A relativistic kinetic energy with a cubic potential on the line

(a) A particle on the line has H = √(p² + M²) + V with M = 1/2 and V = |x|³ + x² − |x| (ħ = c = 1). Enclose its lowest energy E₀ among odd states.
(b) As in (a), with M = 1.
(c) As in (a), with M = 2.

Bounds are rounded outwards (lower ones down, upper ones up), and Kato's constant is rounded down. Gaps and percentages come from the rounded numbers as printed.

(a) Writing ψ = xf(|x|) makes f a radial function in 3 dimensions, on which |p| acts as it does there. As e^(−t|p|) preserves positivity, Barta's |p| ≥ (|p|φ)/φ holds for φ > 0. On the Poisson kernel b(b² + x²)^(−2), and on its integral over b, |p| acts as −∂/∂b. Take x > 0, since all terms are even. By Cauchy–Schwarz, √(p² + M²) ≥ k|p| + M√(1 − k²) for 0 ≤ k ≤ 1.

Kato's inequality has the constant 2/π > 5/8 here, so |p| ≥ (5/8)/x. With k = 12/13 and U = V + (12/13)((5/8)/x),
  x(U − 37/40) = x⁴ + x³ − x² − 37x/40 + 15/26 = (x² + x/2 − 7/10)² + (3/20)(x − 3/4)² + 53/20800 ≥ 0
so E₀ ≥ 37/40 + 5/26 = 581/520 > 1.11.

φ = (4/9 + x²)^(−1) gives |p| ≥ (4/3)/(4/9 + x²). With k = 12/13 and U = V + (12/13)((4/3)/(4/9 + x²)),
  (9x² + 4)(U − 7/5) = 9x⁵ + 9x⁴ − 5x³ − 43x²/5 − 4x + 356/65 = (x − 2/3)²(9x³ + 21x² + 19x + 17/5) + 4(x − 89/90)² + 1427/26325 ≥ 0
so E₀ ≥ 7/5 + 5/26 = 207/130 > 1.59.

φ = (1 + x²)^(−2) gives |p| ≥ (3 − x²)/(1 + x²). With k = 24/25 and U = V + (24/25)((3 − x²)/(1 + x²)),
  (x² + 1)(U − 43/25) = x⁵ + x⁴ − 42x²/25 − x + 29/25 = (x − 4/5)²(x³ + 13x²/5 + 88x/25 + 4637/11500) + (867/460)(x − 294/425)² ≥ 0
so E₀ ≥ 43/25 + 7/50 = 93/50 = 1.86.

Upper bound. The state f = e^(−a²x²/2) has ⟨H⟩ ≤ √(3a²/2 + 1/4) + 4/(√π·a³) + 3/(2a²) − 2/(√π·a), by concavity of the root. That is least near a = 1.64, and a = 5/3 gives E₀ ≤ √159/6 + 108/(125√π) + 27/50 − 6/(5√π) < 2.46.

So 1.86 ≤ E₀ ≤ 2.46, a gap of 30% of the height above M + min V (1.99). Numerically (uncertified) E₀ ≈ 2.307. On the same scale the lower bounds 1.11, 1.59 and 1.86 miss it by 60%, 36% and 22%, and the upper by 7.7%.

(b) Kato's inequality has the constant 2/π > 5/8 here, so |p| ≥ (5/8)/x. With k = 4/5 and U = V + (4/5)((5/8)/x),
  x(U − 4/5) = x⁴ + x³ − x² − 4x/5 + 1/2 = (x − 3/5)²(x² + 11x/5 + 57/50) + (7/50)(x − 4/5)² ≥ 0
so E₀ ≥ 4/5 + 3/5 = 7/5 = 1.4.

φ = (1/4 + x²)^(−1) gives |p| ≥ 1/(1/4 + x²). With k = 4/5 and U = V + (4/5)(1/(1/4 + x²)),
  (4x² + 1)(U − 7/6) = 4x⁵ + 4x⁴ − 3x³ − 11x²/3 − x + 61/30 = x(x − 2/3)²(4x² + 28x/3 + 23/3) + (65/27)(x − 119/130)² + 113/7020 ≥ 0
so E₀ ≥ 7/6 + 3/5 = 53/30 > 1.76.

φ = (1 + x²)^(−2) gives |p| ≥ (3 − x²)/(1 + x²). With k = 4/5 and U = V + (4/5)((3 − x²)/(1 + x²)),
  (x² + 1)(U − 73/50) = x⁵ + x⁴ − 63x²/50 − x + 47/50 = x(x − 3/4)²(x² + 5x/2 + 51/16) + (423/200)(x − 2/3)² + 173x/6400 ≥ 0
so E₀ ≥ 73/50 + 3/5 = 103/50 = 2.06.

Upper bound. The state f = e^(−a²x²/2) has ⟨H⟩ ≤ √(3a²/2 + 1) + 4/(√π·a³) + 3/(2a²) − 2/(√π·a), by concavity of the root. That is least near a = 1.67, and a = 5/3 gives E₀ ≤ √186/6 + 108/(125√π) + 27/50 − 6/(5√π) < 2.63.

So 2.06 ≤ E₀ ≤ 2.63, a gap of 34% of the height above M + min V (1.70). Numerically (uncertified) E₀ ≈ 2.511. On the same scale the lower bounds 1.40, 1.76 and 2.06 miss it by 65%, 44% and 27%, and the upper by 7.0%.

(c) Kato's inequality has the constant 2/π > 5/8 here, so |p| ≥ (5/8)/x. With k = 5/13 and U = V + (5/13)((5/8)/x),
  x(U − 1/3) = x⁴ + x³ − x² − x/3 + 25/104 = x(x − 1/2)²(x + 2) + (3/4)(x − 5/9)² + 25/2808 ≥ 0
so E₀ ≥ 1/3 + 24/13 = 85/39 > 2.17.

φ = (1/4 + x²)^(−1) gives |p| ≥ 1/(1/4 + x²). With k = 3/5 and U = V + (3/5)(1/(1/4 + x²)),
  (4x² + 1)(U − 14/15) = 4x⁵ + 4x⁴ − 3x³ − 41x²/15 − x + 22/15 = (x − 2/3)²(4x³ + 28x²/3 + 153x/20 + 33/10) + x³/60 + x²/54 ≥ 0
so E₀ ≥ 14/15 + 8/5 = 38/15 > 2.53.

φ = (1 + x²)^(−2) gives |p| ≥ (3 − x²)/(1 + x²). With k = 3/5 and U = V + (3/5)((3 − x²)/(1 + x²)),
  (x² + 1)(U − 28/25) = x⁵ + x⁴ − 18x²/25 − x + 17/25 = (x − 3/5)²(x³ + 11x²/5 + 57x/25 + 31/250) + (11/10)(x − 19/25)² ≥ 0
so E₀ ≥ 28/25 + 8/5 = 68/25 = 2.72.

Upper bound. The state f = e^(−a²x²/2) has ⟨H⟩ ≤ √(3a²/2 + 4) + 4/(√π·a³) + 3/(2a²) − 2/(√π·a), by concavity of the root. That is least near a = 1.76, and a = 5/3 gives E₀ ≤ 7√6/6 + 108/(125√π) + 27/50 − 6/(5√π) < 3.21.

So 2.72 ≤ E₀ ≤ 3.21, a gap of 37% of the height above M + min V (1.32). Numerically (uncertified) E₀ ≈ 3.133. On the same scale the lower bounds 2.17, 2.53 and 2.72 miss it by 73%, 46% and 31%, and the upper by 5.8%.